Barta bounds for the 4fδ level of NaF¹⁹⁺ at R = 0.4

An electron in ℝ³ has H = −½Δ − 11/r_A − 9/r_B in atomic units, with A and B fixed 0.4 apart. With ξ = (r_A+r_B)/0.4 and η = (r_B−r_A)/0.4, 4fδ is ρ²e^(2iφ)f(ξ)g(η), in cylindrical ρ and φ, where f has no node and g has one node. We enclose its energy E without any integral.

Bounds are rounded outwards (lower ones down, upper ones up). Gaps come from the printed bounds.

For E = −(25/2)p², 2r_Ar_B(H−E) acts on fg as the sum of
X = −(ξ²−1)∂² − 6ξ∂ + p²(ξ²−1) − 8ξ and Y = −(1−η²)∂² + 6η∂ + p²(1−η²) − 0.8η.
X's lowest eigenvalue α and Y's second β grow with p and cancel at 4fδ, so α + β ≥ 0 at some p proves E ≥ −(25/2)p². Barta's inequality, applied between the nodes, keeps them within the ranges of Xf/f and Yg/g for trial functions with the right numbers of nodes. These ratios have poles unless Xf and Yg vanish at the nodes.

From below, take p = 0.999, t = (ξ−1)/(ξ+1) in [0,1), and f = (ξ+1)^(1.005) e^(−0.999ξ)h(t). Then Xf/f has the term (1.998×4.005 − 8)ξ ≥ 0.00199, and the rest is −5.0230 − 3.0200t − [t(1−t)²h″ + (3 − 3.986t − 3.01t²)h′]/h. Put h = exp(∫v dt) with v = 0.408. That makes the rest
−6.2470 − 1.5602t + 1.5610t² − 0.1665t³,
whose turning and end values are −6.2470 at t = 0, −6.6606 at 0.55 and −6.4126 at 1. Adding the ξ term's 0.00199, α ≥ −6.659.
Put g = (η−0.035)exp(∫v dη) with v = ℓ + (η−0.035)(0.11 − 0.002η), where ℓ ≈ 0.1051 has the least degree that makes Yg vanish at 0.035. Then Yg/g = 0.9980 − 0.8η − 0.9980η² − (1−η²)(0.1203 + 0.0183η + 0.0117η² − 0.0004η³ + (4×10⁻⁶)η⁴) + 6η(0.1013 + 0.1101η − 0.002η²) − (−5.7874 − 0.2143η − 0.22η² + 0.004η³), the last bracket coming from differentiating the factor (η−0.035). That is
6.6650 + 0.0036η − 0.0090η² + 0.0027η³ + 0.0117η⁴ − 0.0004η⁵ + (4×10⁻⁶)η⁶,
whose turning and end values are 6.6618 at η = −1, 6.6599 at −0.77 and 6.6737 at 1. So β ≥ 6.659, α + β ≥ 0, and E ≥ −(25/2)(0.999)² ≥ −12.476. Here and below, coefficients are shown rounded, but each step and value uses the exact ones.

From above, take p = 0.98, and f = (ξ+1)^(1.08) e^(−0.98ξ)h(t). Then Xf/f has the term (1.96×4.08 − 8)ξ ≤ −0.0032, and the rest is −5.357 − 3.326t − [t(1−t)²h″ + (3 − 3.76t − 3.16t²)h′]/h. Put h = exp(∫v dt) with v = 0.5. That makes the rest
−6.857 − 1.696t + 2.08t² − 0.25t³,
whose turning and end values are −6.857 at t = 0, −7.222 at 0.44 and −6.723 at 1. Adding the ξ term's −0.0032, α ≤ −6.72.
Put g = (η−0.03)exp(∫v dη) with v = ℓ + (η−0.03)(0.1), where ℓ ≈ 0.090 has the least degree that makes Yg vanish at 0.03. Then Yg/g = 0.960 − 0.8η − 0.960η² − (1−η²)(0.108 + 0.017η + 0.01η²) + 6η(0.087 + 0.1η) − (−5.805 − 0.180η − 0.2η²)
= 6.658 − 0.115η − 0.063η² + 0.017η³ + 0.01η⁴,
whose turning and end values are 6.703 at η = −1, 6.705 at −0.81 and 6.508 at 1. So β ≤ 6.71, α + β ≤ −0.01, and E ≤ −(25/2)(0.98)² ≤ −12.00.

At p = 0.999, α's floor −6.659 becomes −8.05 without the coefficient 0.408. At p = 0.999, β's floor 6.659 becomes 5.49 with the node 0.035 at −0.015, 5.51 with the node 0.035 at 0.085, 5.97 without the coefficient 0.11 and 6.649 without the coefficient −0.002. Without (ξ+1)^(1.005), Xf/f would fall like −2.006ξ and give no bound.

Tuning p, the nodes and the polynomials in the two exponents, of the listed degrees in t and η, gives these bounds on E. It starts from a fit to the finite-difference results below. The slack is how far the floors lie under α and β at the true p.
degrees | lower | upper | gap/(−E) | slack under α, β | time
0, 1 | −14.2 | −10.2 | 32% | 1, 0.7 | 20 ms
0, 2 | −13.6 | −10.5 | 25% | 1, 0.004 | 40 ms
1, 3 | −12.47 | −12.15 | 2.6% | 0.02, 0.0005 | 50 ms
1, 4 | −12.47 | −12.15 | 2.6% | 0.02, 3×10⁻⁵ | 60 ms
2, 5 | −12.4529 | −12.4455 | 0.059% | 0.003, 4×10⁻⁶ | 60 ms
3, 7 | −12.45003 | −12.44920 | 0.0067% | 0.0001, <10⁻⁶ | 70 ms
4, 9 | −12.449956 | −12.449917 | 0.00031% | 2×10⁻⁵, <10⁻⁶ | 0.1 s

Finite differences, uncertified, give E ≈ −12.4499 and α = −β ≈ −6.663, with g vanishing at η ≈ 0.035.